Temple's inequality for a quadratic-plus-quartic potential in three dimensions

(a) A particle in three dimensions has H = −∇² + V with V = 4r⁴ + 4r² (ħ²/2m = 1). E₀ is its lowest energy with angular momentum ℓ = 3. Enclose E₀ from the mean and variance of H in simple states, with a proved bound on the next level.
(b) As in (a), with V = 9r⁴ + 4r².

Bounds are rounded outwards (lower ones down, upper ones up). Gaps and percentages come from the rounded numbers as printed.

(a) Writing ψ = r³Yf(r), with Y a spherical harmonic, makes f a radial function in 9 dimensions, with ∇²f = f″ + 8f′/r and weight r⁸.

Let E₁ be the next level in this sector. The harmonic potential V₀ = 16r² has levels eₙ = 4(4n + 9). Since
  V − V₀ + 9 = 4r⁴ − 12r² + 9 = 4(r² − 3/2)² ≥ 0
min–max gives E₁ ≥ 52 − 9 = 43.

If E₁ ≥ ρ, then (H − E₀)(H − ρ) ≥ 0, so a state of mean energy η < ρ and variance σ² gives Temple's bounds η − σ²/(ρ − η) ≤ E₀ ≤ η. Take ρ = 43.

For f = φ = e^(−2r²), (H − 36)f = (4r⁴ − 12r²)φ. Averaging over the normalized φ², ⟨rⁿ⁺²⟩/⟨rⁿ⟩ = (n + 9)/8, so ⟨r²⟩ = 9/8, ⟨r⁴⟩ = 99/64, ⟨r⁶⟩ = 1287/512 and ⟨r⁸⟩ = 19305/4096. Then
  (f, (H − 36)f) = ⟨4r⁴ − 12r²⟩ = 99/16 − 27/2 = −117/16
  ‖(H − 36)f‖² = ⟨16r⁸ − 96r⁶ + 144r⁴⟩ = 19305/256 − 3861/16 + 891/4 = 14553/256
so η = 36 − 117/16 = 459/16 and σ² = 14553/256 − (117/16)² = 27/8. Thus E₀ ≥ 459/16 − (27/8)/(43 − 459/16) = 104247/3664 > 28.451.

So 28.451 ≤ E₀ ≤ 28.688, a gap of 0.83% of the height above the bottom of the well. Numerically (uncertified) E₀ ≈ 28.5853. On the same scale the lower bound misses it by 0.47%, and the upper by 0.36%. With the numerical E₁ ≈ 46.47 for ρ, this state would give about 28.4977 (uncertified).

(b) The harmonic potential V₀ = 25r² has levels eₙ = 5(4n + 9). Since
  V − V₀ + 49/4 = 9r⁴ − 21r² + 49/4 = 9(r² − 7/6)² ≥ 0
min–max gives E₁ ≥ 65 − 49/4 = 211/4.

Take ρ = 211/4.

For f = φ = e^(−5r²/2), (H − 45)f = (9r⁴ − 21r²)φ. Averaging over the normalized φ², ⟨rⁿ⁺²⟩/⟨rⁿ⟩ = (n + 9)/10, so ⟨r²⟩ = 9/10, ⟨r⁴⟩ = 99/100, ⟨r⁶⟩ = 1287/1000 and ⟨r⁸⟩ = 3861/2000. Then
  (f, (H − 45)f) = ⟨9r⁴ − 21r²⟩ = 891/100 − 189/10 = −999/100
  ‖(H − 45)f‖² = ⟨81r⁸ − 378r⁶ + 441r⁴⟩ = 312741/2000 − 243243/500 + 43659/100 = 212949/2000
so η = 45 − 999/100 = 3501/100 and σ² = 212949/2000 − (999/100)² = 8343/1250. Thus E₀ ≥ 3501/100 − (8343/1250)/(211/4 − 3501/100) > 34.63.

So 34.63 ≤ E₀ ≤ 35.01, a gap of 1.1% of the height above the bottom of the well. Numerically (uncertified) E₀ ≈ 34.860. On the same scale the lower bound misses it by 0.66%, and the upper by 0.43%. With the numerical E₁ ≈ 57.66 for ρ, this state would give about 34.715 (uncertified).